A spin-3 Bose gas with collision energies 1, 4, 0, 7: bounds for all particle numbers

N bosons of spin f = 3 share one spatial mode, so each has 7 states. With n_F the number of pairs of total spin F = 0, 2, 4, 6,
H = n₀ + 4 n₂ + 7 n₆.
Bound the ground-state energy E_N for every N, and the energy per pair e = lim 2E_N/N².

Bounds are rounded outwards (lower ones down, upper ones up).

The energy per pair is linear in the fractions x_F of pairs with each F, and any condensate bounds it from above. In one Zeeman state the x_F are squared Clebsch–Gordan coefficients, and the energies are about 7 for |3⟩, 3.818 for |2⟩, 4.325 for |1⟩ and 3.935 for |0⟩. The lowest has x = (0, 0, 5/11, 6/11). Among all superpositions of two Zeeman states, the following have the two lowest interior minima. The state √p |2⟩ + √(1 − p) |−2⟩ has (42/11) p² + (42/11) (1 − p)² + (128/77) p(1 − p), which is 179/77 ≤ 2.325 at p = 1/2. The state √p |3⟩ + √(1 − p) |0⟩ has 7 p² + (303/77) (1 − p)² + (28/11) p(1 − p), which is 21959/7106 ≤ 3.091 at p = 205/646. A search over all 7 amplitudes finds nothing below the best of these, so e ≤ 2.325, with x ≈ (0.143, 0, 0.545, 0.312).

For k = 1, …, 6, the rank-k multipole's square, N + 2 Σ R_k(F) n_F with the 6j symbol R_k(F) = 7{3 3 F; 3 3 k}, isn't negative. So G_k = Σ R_k(F) x_F ≥ −1/(N − 1), which tends to 0. Minimizing over the x_F under such conditions bounds e from below. Start from e ≥ 0 at x₄ = 1, and each time impose the violated one that gains most.
1. G₁ = (−12 x₀ − 9 x₂ − 2 x₄ + 9 x₆)/12 is −1/6 there. Imposing G₁ ≥ 0 gives e ≥ 1.272, at x₄ = 9/11 and x₆ = 2/11. In its place, G₂ (which was −0.50) would give 0.333.
2. G₂ = (60 x₀ + 19 x₂ − 30 x₄ + 25 x₆)/60 is −1/3 there. Imposing G₂ ≥ 0 gives e ≥ 2.324, at x₀ = 1/7, x₄ = 6/11 and x₆ = 24/77.
All 6 now hold. As Σ x_F = 1,
x₀ + 4 x₂ + 7 x₆ = 179/77 + (345/77) G₁ + (243/77) G₂ + (222/55) x₂,
so for every N, (179/77) N(N − 1) − (84/11) N ≤ 2E_N ≤ (179/77) N(N − 1).

The two sides meet: e = 179/77, against a mean of 4 over all pair states. So the condensate √(1/2) |2⟩ + √(1/2) |−2⟩ is a global minimum, and any other also has G₁ = G₂ = x₂ = 0. Unrounded, the best condensate has G₁ = 0, G₂ = 0, G₃ = 0, G₄ ≈ 0.42, G₅ = 0, G₆ ≈ 0.17.

At finite N, the bounds on E_N are:
N | ≥ (same certificate) | ≥ (linear program at this N) | ≤ (diagonalization) | ≤ (condensate)
8 | 34.5 | 34.5 | 45.5 | 65.1
9 | 49.3 | 49.3 | 63.7 | 83.7
12 | 107.6 | 107.6 | 123.8 | 153.5
16 | 217.8 | 217.8 | 239.2 | 279.0
24 | 549.9 | 549.9 | 581.6 | 641.7